Two-electron density-matrix bounds for Ge₂⁻, (9e, 8o)

The bond length is set to 2.29 Å. H is the Coulomb Hamiltonian of 9 electrons in the 8 natural orbitals of a ²Ag CASSCF/cc-pVDZ solution, with 28 inner orbitals (7 ag, 1 b₁g, 3 b₂g, 3 b₃g, 1 au, 7 b₁u, 3 b₂u, 3 b₃u) kept full. This finite model is defined by its integrals in double precision, and its lower bounds say nothing about the continuum.

Orbitals (D2h labels; main atomic weights):
1 (ag): σ; Ge 4s 89%, Ge 4p 11%
2 (b₁u): σ*; Ge 4s 76%, Ge 4p 24%
3 (b₂u), 4 (b₃u): π; Ge 4p 99%
5 (ag): σ; Ge 4p 87%, Ge 4s 11%
6 (b₂g), 7 (b₃g): π*; Ge 4p 100%
8 (b₁u): σ*; Ge 4p 73%, Ge 4s 22%

The determinant Φ with occupations |22221000⟩ and unpaired spins up lies at −4150.6256 hartree. E is H's lowest doublet eigenvalue, in millihartree (mEh) from there, and −E will be called the correlation energy. How closely does each positivity condition bound E, and what does it forbid?

Energy bounds are rounded outwards (lower ones down, upper ones up). The gaps and percentages that follow come from the printed numbers, and are rounded down where marked ≥.

⟨H⟩ is linear in the one- and two-electron density matrices (the moments), so its minimum under conditions that every state obeys is a lower bound, here certified in interval arithmetic. The minimizing moments are called the optimum. With annihilators a, occupations n = a†a and their total N, ⟨B†B⟩ ≥ 0 for any linear combination B of monomials aa (D), a†a† (Q) or a†a (G). For aaa (T1) or a†aa (T2), the three-electron terms cancel in ⟨B†B + BB†⟩ ≥ 0. With S_z = S = 1/2, the sum rules are ⟨X(N↑ − 5)⟩ = ⟨X(N↓ − 4)⟩ = ⟨XS₊⟩ = 0 for X = 1 or a†a. They fix 10 ↑↑, 20 ↑↓ and 6 ↓↓ electron pairs, and 3, 12 and 6 hole pairs. The 480 distinct moments fill blocks of these sizes.
operators | Ag | B₁g | B₂g | B₃g | Au | B₁u | B₂u | B₃u
D, Q, ΔS_z = 0 | 12 | 4 | 8 | 8 | 4 | 12 | 8 | 8
D, Q, ΔS_z = ±1 | 2 | 2 | 4 | 4 | 2 | 6 | 4 | 4
G, ΔS_z = 0 | 24 | 8 | 16 | 16 | 8 | 24 | 16 | 16
G, ΔS_z = ±1 | 12 | 4 | 8 | 8 | 4 | 12 | 8 | 8
T1, ΔS_z = ±1/2 | 32 | 24 | 28 | 28 | 24 | 32 | 28 | 28
T1, ΔS_z = ±3/2 | 6 | 8 | 7 | 7 | 8 | 6 | 7 | 7
T2, ΔS_z = ±1/2 | 112 | 72 | 92 | 92 | 72 | 112 | 92 | 92
T2, ΔS_z = ±3/2 | 32 | 24 | 28 | 28 | 24 | 32 | 28 | 28

H couples Φ by V = 77 mEh to a function with occupations |22201200⟩ that lies Δ = 266 above it, so those two alone reach about Δ/2 − √(V² + Δ²/4) = −21. Full CI (308 ²Ag functions) gives a state Ψ with the leading weights |22221000⟩ 0.849, |22201200⟩ 0.030, |22021020⟩ 0.030, |22111110⟩ 0.028, |21212100⟩ 0.0096, |21122010⟩ 0.0096 and occupations 1.989, 1.948, 1.878, 1.878, 1.015, 0.129, 0.129, 0.033. Another doublet lies only about 11 mEh higher, so an optimum may resemble a mixture of states more than Ψ. Ψ proves E ≤ −93.427 and is numerically exact, so a lower bound's gap to that is its own slack. Among cheaper upper bounds, CISD (44 functions) gives −81.5, CISDT (128 functions) gives −85.8 and CISDTQ (240 functions) gives −92.74, with excitations counted by orbital occupations.

In the ladder, Pauli caps each spin orbital at one electron. An eigenvalue is the least value of a condition's mean square over B with coefficients of norm 1, and the last column has those below −10⁻⁵ of the next two conditions, at each optimum.
conditions | E ≥ | gap | gap over −E | seconds | eigenvalues
D | −4021 | 3927.573 | 4204% | 0.1 | Q −3.3, G −15
D+Pauli | −2556 | 2462.573 | 2636% | 0.1 | Q −0.99, G −5.5
DQ | −686 | 592.573 | 634% | 0.2 | G −2.1, T1 −0.44
DG | −142.0 | 48.573 | 52% | 0.2 | Q −0.093, T1 −0.089
DQG | −115.1 | 21.673 | 23% | 0.2 | T1 −0.032, T2 −0.037
DQG+T1 | −105.18 | 11.753 | 13% | 0.4 | T2 −0.013
DQG+T2 | −94.794 | 1.367 | 1.5% | 2.1 | T1 −0.00032
DQG+T1+T2 | −94.793 | 1.366 | 1.5% | 2.8 | –

D alone lets orbital 2 [σ*] hold 4.32 electrons, and Pauli closes 37% of the D gap.

The D+Pauli optimum violates Q, for example on orbitals 1 [σ] and 2 [σ*]. Take B₁ = a†₁↑a†₁↓ and B₂ = a†₂↑a†₂↓.
rounded mean of | Ψ | D+Pauli
B₁†B₁ = (1−n₁↑)(1−n₁↓) = 1 − n₁↑ − n₁↓ + n₁↑n₁↓ | 0.001 | 0.772
B₂†B₂ = (1−n₂↑)(1−n₂↓) = 1 − n₂↑ − n₂↓ + n₂↑n₂↓ | 0.009 | 0.366
B₁†B₂ = a₁↓a₁↑a†₂↑a†₂↓ = a†₂↑a†₂↓a₁↓a₁↑ | 0.003 | −1.529
In the last column the cross term's size exceeds the Cauchy–Schwarz limit √(0.772×0.366) = 0.532. For B = B₁ + B₂, ⟨B†B⟩ = 0.772 + 0.366 − 2×1.529 = −1.920, against 0.016 in Ψ. In all, Q closes 76% of the D+Pauli gap. Imposing this 2×2 block alone gives E ≥ −2502, or 2.9% of the gain from Q. All of Q on these 2 orbitals gives E ≥ −2465, or 4.9% of that gain.

The DQ optimum violates G, for example on orbitals 3 [π] and 7 [π*]. Take B₁ = a†₃↑a₇↑ and B₂ = a†₇↓a₃↓.
rounded mean of | Ψ | DQ
B₁†B₁ = (1−n₃↑)n₇↑ = n₇↑ − n₃↑n₇↑ | 0.057 | −0.030
B₂†B₂ = n₃↓(1−n₇↓) = n₃↓ − n₃↓n₇↓ | 0.931 | −0.123
B₁†B₂ = a†₇↑a₃↑a†₇↓a₃↓ = a†₇↑a†₇↓a₃↓a₃↑ | −0.179 | −0.518
The last column's −0.123 for B₂ is already impossible, and the cross term makes it worse. For B = B₁ + B₂, ⟨B†B⟩ = −0.030 − 0.123 − 2×0.518 = −1.189, against 0.630 in Ψ. In all, G closes 96% of the DQ gap. Imposing this 2×2 block alone gives E ≥ −682, or 0.7% of the gain from G. All of G on these 2 orbitals gives E ≥ −680, or 1.1% of that gain.

The DG optimum violates Q, for example on orbitals 3, 4 [π]. Take B₁ = a†₃↑a†₃↓ and B₂ = a†₄↑a†₄↓.
rounded mean of | Ψ | DG
B₁†B₁ = (1−n₃↑)(1−n₃↓) = 1 − n₃↑ − n₃↓ + n₃↑n₃↓ | 0.037 | 0.025
B₂†B₂ = (1−n₄↑)(1−n₄↓) = 1 − n₄↑ − n₄↓ + n₄↑n₄↓ | 0.037 | 0.025
B₁†B₂ = a₃↓a₃↑a†₄↑a†₄↓ = a†₄↑a†₄↓a₃↓a₃↑ | 0.006 | −0.056
In the last column the cross term's size exceeds the Cauchy–Schwarz limit √(0.025×0.025) = 0.025. For B = B₁ + B₂, ⟨B†B⟩ = 0.025 + 0.025 − 2×0.056 = −0.062, against 0.086 in Ψ. In all, Q closes 55% of the DG gap. Imposing this 2×2 block alone gives E ≥ −141.6, or 1.5% of the gain from Q. All of Q on these 2 orbitals gives E ≥ −141.5, or 1.9% of that gain.

The DQG optimum violates T1, for example on orbitals 3 [π] and 7 [π*]. For B = a₇↑a₃↓a₃↑ (braces are anticommutators), {B†, B} = n₃↑n₃↓n₇↑ + (1−n₃↑)(1−n₃↓)(1−n₇↑) = 1 − n₃↑ − n₃↓ − n₇↑ + n₃↑n₃↓ + n₃↑n₇↑ + n₃↓n₇↑ has the mean 0.005 in Ψ, but −0.017 in that optimum. In all, T1 closes 46% of the DQG gap. Imposing this inequality alone gains next to nothing. All of T1 on these 2 orbitals gains next to nothing.

The DQG optimum violates T2, for example on orbitals 4 [π] and 6, 7 [π*]. For B = a†₇↑a₆↓a₄↓, {B†, B} = n₄↓n₆↓(1−n₇↑) + (1−n₄↓)(1−n₆↓)n₇↑ = n₇↑ + n₄↓n₆↓ − n₄↓n₇↑ − n₆↓n₇↑ has the mean 0.005 in Ψ, but −0.019 in that optimum. In all, T2 closes 94% of the DQG gap. Imposing this inequality alone gains next to nothing. All of T2 on these 3 orbitals gives E ≥ −114.7, or 2.0% of the gain from T2.

The DQG+T1 optimum violates T2, for example on orbitals 3, 4 [π] and 6, 7 [π*]. Take B₁ = a†₃↓a₇↑a₄↑ and B₂ = a†₇↓a₇↑a₆↑.
rounded mean of | Ψ | DQG+T1
{B₁†, B₁} = (1−n₃↓)n₄↑n₇↑ + n₃↓(1−n₄↑)(1−n₇↑) = n₃↓ − n₃↓n₄↑ − n₃↓n₇↑ + n₄↑n₇↑ | 0.074 | 0.086
{B₂†, B₂} = n₆↑n₇↑(1−n₇↓) + (1−n₆↑)(1−n₇↑)n₇↓ | 0.009 | 0.000
{B₁†, B₂} = [n₇↑ + (1−n₇↑)]a†₄↑a†₇↓a₆↑a₃↓ = a†₄↑a†₇↓a₆↑a₃↓ | −0.017 | −0.025
In the last column B₂ has a mean square of about zero, which by Cauchy–Schwarz leaves no room for such a cross term. For B = B₁ + 3B₂, ⟨B†B + BB†⟩ = 0.086 + 9×0.000 − 6×0.025 = −0.064, against 0.053 in Ψ. In all, T2 closes 88% of the DQG+T1 gap. Imposing this 2×2 block alone gives E ≥ −105.08, or 1.0% of the gain from T2. All of T2 on these 4 orbitals gives E ≥ −104.70, or 4.6% of that gain.

The optima's moments, here and above, are uncertified. In this selection, n with no arrow counts both spins, and S is an orbital's spin.
rounded mean of | Ψ | DQG+T1+T2 | DQG+T1 | DQG | DQ
n₁ | 1.989 | 1.988 | 1.982 | 1.974 | 1.613
n₂ | 1.948 | 1.946 | 1.939 | 1.933 | 1.374
n₃, n₄ | 1.878 | 1.865 | 1.796 | 1.701 | 1.263
n₅ | 1.015 | 1.029 | 1.155 | 1.335 | 1.198
n₆, n₇ | 0.129 | 0.136 | 0.145 | 0.152 | 0.808
n₈ | 0.033 | 0.034 | 0.041 | 0.052 | 0.672
a†₇↑a†₇↓a₃↓a₃↑ | −0.179 | −0.181 | −0.174 | −0.172 | −0.518
a†₆↑a†₆↓a₂↓a₂↑ | −0.055 | −0.056 | −0.075 | −0.097 | −0.267
a†₈↑a†₈↓a₂↓a₂↑ | −0.039 | −0.040 | −0.059 | −0.064 | −0.185
S₃·S₇ | −0.019 | −0.017 | −0.020 | −0.007 | 0.387
S₃·S₄ | −0.018 | −0.020 | −0.020 | −0.040 | −0.019

So −94.793 ≤ E ≤ −93.427. CISD provably holds at least 81.5/115.1 ≥ 70.8% of the correlation energy by DQG, and 81.5/94.793 ≥ 85.9% by DQG+T1+T2.